A particle in a wavy disc with the harmonics 3, 4 and 6

A hard wall follows (0.6ρ cos t, ρ sin t), with ρ = 1 + 0.05 cos 3t + 0.1 cos 4t − 0.02 cos 6t. Bound the lowest eigenvalue λ of the continuum −∇² inside.

Bounds, including those on the sums u and v, are rounded outwards (lower ones down, upper ones up). Percentages come from the printed bounds.

The area is 0.60387π, so Faber–Krahn gives λ ≥ 9.576. In polar coordinates, these two sums solve −∇²ψ = k²ψ exactly, for k = 3.26 and 3.39:

u = J₀(3.26r) + 0.06 J₁(3.26r) cos θ − 0.49 J₂(3.26r) cos 2θ + 0.2 J₃(3.26r) cos 3θ + 0.95 J₄(3.26r) cos 4θ − 0.41 J₅(3.26r) cos 5θ − 7.3 J₆(3.26r) cos 6θ
v = J₀(3.39r) + 0.05 J₁(3.39r) cos θ − 0.34 J₂(3.39r) cos 2θ + 0.26 J₃(3.39r) cos 3θ + 0.44 J₄(3.39r) cos 4θ − 0.68 J₅(3.39r) cos 5θ − 3.1 J₆(3.39r) cos 6θ

Along the part of the wall that symmetry doesn't repeat, with each term rounded to three decimals and left out if that gives zero:

t | r, θ | u on the wall | v on the wall
0° | 0.678, 0.0° | 0.105 + 0.033 − 0.195 + 0.033 + 0.046 − 0.005 − 0.015 = 0.002 | 0.056 + 0.027 − 0.141 + 0.047 + 0.024 − 0.009 − 0.008 = −0.004
15° | 0.689, 24.1° | 0.085 + 0.030 − 0.132 + 0.010 − 0.005 + 0.002 + 0.014 = 0.004 | 0.037 + 0.024 − 0.095 + 0.015 − 0.003 + 0.005 + 0.007 = −0.010
30° | 0.699, 43.9° | 0.066 + 0.023 − 0.008 − 0.023 − 0.051 + 0.004 + 0.002 = 0.013 | 0.018 + 0.019 − 0.006 − 0.033 − 0.027 + 0.008 + 0.001 = −0.020
45° | 0.713, 59.0° | 0.042 + 0.017 + 0.096 − 0.037 − 0.031 − 0.002 − 0.020 = 0.065 | −0.006 + 0.013 + 0.069 − 0.052 − 0.016 − 0.005 − 0.011 = −0.008
60° | 0.807, 70.9° | −0.110 + 0.009 + 0.178 − 0.041 + 0.019 − 0.010 − 0.017 = 0.028 | −0.157 + 0.007 + 0.126 − 0.057 + 0.010 − 0.020 − 0.009 = −0.100
75° | 0.993, 80.9° | −0.329 + 0.002 + 0.224 − 0.032 + 0.126 − 0.017 + 0.071 = 0.045 | −0.358 + 0.002 + 0.153 − 0.044 + 0.065 − 0.034 + 0.037 = −0.179
90° | 1.120, 90.0° | −0.396 + 0.214 + 0.216 + 0.230 = 0.264 | −0.403 + 0.139 + 0.110 + 0.118 = −0.036
105° | 1.062, 99.1° | −0.375 − 0.001 + 0.216 + 0.035 + 0.152 + 0.023 + 0.101 = 0.151 | −0.392 − 0.001 + 0.144 + 0.048 + 0.078 + 0.044 + 0.052 = −0.027
120° | 0.898, 109.1° | −0.235 − 0.007 + 0.186 + 0.050 + 0.027 + 0.016 − 0.030 = 0.007 | −0.275 − 0.005 + 0.130 + 0.069 + 0.014 + 0.031 − 0.016 = −0.052
135° | 0.771, 121.0° | −0.056 − 0.015 + 0.103 + 0.044 − 0.040 + 0.003 − 0.032 = 0.007 | −0.104 − 0.012 + 0.074 + 0.062 − 0.021 + 0.007 − 0.017 = −0.011
150° | 0.699, 136.1° | 0.066 − 0.023 − 0.008 + 0.023 − 0.051 − 0.004 + 0.002 = 0.005 | 0.018 − 0.019 − 0.006 + 0.033 − 0.027 − 0.008 + 0.001 = −0.008
165° | 0.644, 155.9° | 0.167 − 0.031 − 0.122 − 0.009 − 0.004 − 0.002 + 0.009 = 0.008 | 0.120 − 0.025 − 0.089 − 0.013 − 0.002 − 0.004 + 0.005 = −0.008
180° | 0.618, 180.0° | 0.215 − 0.035 − 0.174 − 0.026 + 0.033 + 0.003 − 0.009 = 0.007 | 0.169 − 0.028 − 0.127 − 0.038 + 0.018 + 0.006 − 0.005 = −0.005

A fine grid with a bound on the second derivative proves u ≥ 0.0020 and v ≤ −0.0032 on the whole wall. As v(0) = 1, a nodal domain of v lies inside, so λ ≤ 3.39² = 11.4921. If u were negative somewhere inside, that nodal domain would have the level 3.26², and so by Faber–Krahn an area of at least 0.5441π. For r ≤ 0.25, |Jₘ(x)| ≤ (x/2)ᵐ/m! gives u ≥ J₀(0.815) − 0.069 > 0. The remaining area 0.54137π is too small. So u is positive, and by Barta λ ≥ 3.26² = 10.6276. Linear programs for the coefficients, which must leave a margin for the gaps in the grid, give:

highest order | lower | upper | gap/upper | time
0 | 4.5 | 15.2 | 70% | 0.2 s
1 | 4.6 | 13.8 | 67% | 0.4 s
2 | 8.9 | 12.6 | 29% | 0.4 s
4 | 10.4 | 11.5 | 9.6% | 0.5 s
7 | 10.71 | 11.37 | 5.8% | 0.8 s
11 | 10.86 | 11.15 | 2.6% | 1.1 s
17 | 10.93 | 11.08 | 1.4% | 1.7 s

The best lower bound, 10.93, beats Faber–Krahn by 14%.